The hyperfine ground state of a metal ion with 20 nuclei

A spin 3/2, S₁, has H = Σ A S₁·I (model values, MHz) with 1 × ⁵¹V (I = 7/2, A = 50), 1 × ¹H (I = 1/2, A = 24), 6 × ¹⁴N (I = 1, A = 12), 6 × ¹⁹F (I = 1/2, A = 8), 2 × ³¹P (I = 1/2, A = 4) and 4 × ¹H (I = 1/2, A = 1). Bound the lowest energy E₀.

Bounds are rounded outwards (lower ones down, upper ones up), term by term in the sums for δ. Errors come from the printed bounds.

E₀ is at least the sum of the minima of H's parts, and for spins a ≤ b a dot product lies between −a(b+1) and ab. Nucleus by nucleus, E₀ ≥ −50×(3/2)×(7/2 + 1) − 24×(1/2)×(3/2 + 1) − 6×12×1×(3/2 + 1) − 6×8×(1/2)×(3/2 + 1) − 2×4×(1/2)×(3/2 + 1) − 4×1×(1/2)×(3/2 + 1) = −622.5.

Call the groups' total spins S₂ to S₇. A star of bonds has no sign problem, so by Perron–Frobenius the ground state has each at its largest size, K = 7/2 for S₂, 1/2 for S₃, 6×1 = 6 for S₄, 6×1/2 = 3 for S₅, 2×1/2 = 1 for S₆ and 4×1/2 = 2 for S₇. Lieb–Mattis gives its total spin, S = |7/2 + 1/2 + 6 + 3 + 1 + 2 − 3/2| = 29/2. The collinear state gives E₀ ≤ −(3/2)×(50×7/2 + 24×1/2 + 12×6 + 8×3 + 4×1 + 1×2) = −433.5, and group by group E₀ ≥ −50×(3/2)×(7/2 + 1) − 24×(1/2)×(3/2 + 1) − 12×(3/2)×(6 + 1) − 8×(3/2)×(3 + 1) − 4×1×(3/2 + 1) − 1×(3/2)×(2 + 1) = −556.

Slice the couplings into nested layers, each with one coupling to a sum of spins S(…):
  26 S₁·S₂ ≥ −26×(3/2)×(7/2 + 1) = −175.5
  12 S₁·S(2,3) ≥ −12×(3/2)×(4 + 1) = −90
  4 S₁·S(2,3,4) ≥ −4×(3/2)×(10 + 1) = −66
  4 S₁·S(2,3,4,5) ≥ −4×(3/2)×(13 + 1) = −84
  3 S₁·S(2…6) ≥ −3×(3/2)×(14 + 1) = −67.5
  S₁·S(2…7) ≥ −1×(3/2)×(16 + 1) = −25.5
So E₀ ≥ −508.5.

Split S₁ into 3 spins 1/2, and minimize each alone. For spin 1/2 and A > 0 the ground state has every group up and the central spin down, mixed with single flip-flops. Its energy is −ΣAK/2 − δ, where the secular equation reads δ = Σ A²K/(2ΣAK + 2δ − A). Here 2ΣAK = 578 and A²K = 50²×7/2 = 8750, 24²×1/2 = 288, 12²×6 = 864, 8²×3 = 192, 4²×1 = 16, 1²×2 = 2. The right side falls with δ, so upper and lower bounds alternate, starting from half the largest A:
  δ ≤ 25 gives δ ≥ 8750/578 + 288/604 + 864/616 + 192/620 + 16/624 + 2/627 ≥ 15.13 + 0.47 + 1.4 + 0.3 + 0.02 + 0.003 = 17.323
  δ ≥ 17.323 gives δ ≤ 8750/562.646 + 288/588.646 + 864/600.646 + 192/604.646 + 16/608.646 + 2/611.646 ≤ 15.56 + 0.49 + 1.44 + 0.32 + 0.03 + 0.004 = 17.844
  δ ≤ 17.844 gives δ ≥ 8750/563.688 + 288/589.688 + 864/601.688 + 192/605.688 + 16/609.688 + 2/612.688 ≥ 15.522 + 0.488 + 1.435 + 0.316 + 0.026 + 0.003 = 17.79
  δ ≥ 17.79 gives δ ≤ 8750/563.58 + 288/589.58 + 864/601.58 + 192/605.58 + 16/609.58 + 2/612.58 ≤ 15.526 + 0.489 + 1.437 + 0.318 + 0.027 + 0.004 = 17.801
So E₀ ≥ −3×(578/4 + 17.801) = −486.903.

From above, couple spins of sizes a and b to c (a ⊗ b → c), step by step. In a coupled state Sᵢ acts as gᵢS(X) (projection theorem), with g = 1 at first. Joining X to Y adds the energy G times the product S(X)·S(Y), where G = Σ A gᵢgⱼ over the bonds between them:
  Align S(2,3,4) to 10: g = 1/20 for spin 1/2, 7/20 for spin 7/2 and 3/5 for spin 6.
  Align S(5,6,7) to 6: g = 1/6 for spin 1, 1/3 for spin 2 and 1/2 for spin 3.
  S₁ with S(2,3,4), 3/2 ⊗ 10 → 17/2: product (80.75 − 3.75 − 110)/2 = −16.5, G = 50×(7/20) + 24×(1/20) + 12×(3/5) = 25.9, energy −427.35; g scales by (3.75 − 16.5)/80.75 = −3/19 and 22/19.
  S(1,2,3,4) with S(5,6,7), 17/2 ⊗ 6 → 29/2: product (224.75 − 80.75 − 42)/2 = 51, G = 8×(−3/19)×(1/2) + 4×(−3/19)×(1/6) + 1×(−3/19)×(1/3) = −15/19, energy −765/19.
So E₀ ≤ −427.35 − 765/19 < −467.61, with S = 29/2.

Diagonalizing 76 states certifies −484.87 ≤ E₀ ≤ −484.86 MHz. Measured from the upper end, and relative to the 51.36 that it gains below the collinear state, the errors are 268% for nuclei, 139% for groups, 46% for layers, 4.0% for δ and 34% for the coupled state. At total Sᶻ = 29/2, ⟨Sᶻ⟩ ≈ −1.314 for S₁, 3.343 for S₂, 0.494 for S₃, 5.982 for S₄, 2.996 for S₅, 1.000 for S₆ and 2.000 for S₇, which add up to it apart from rounding.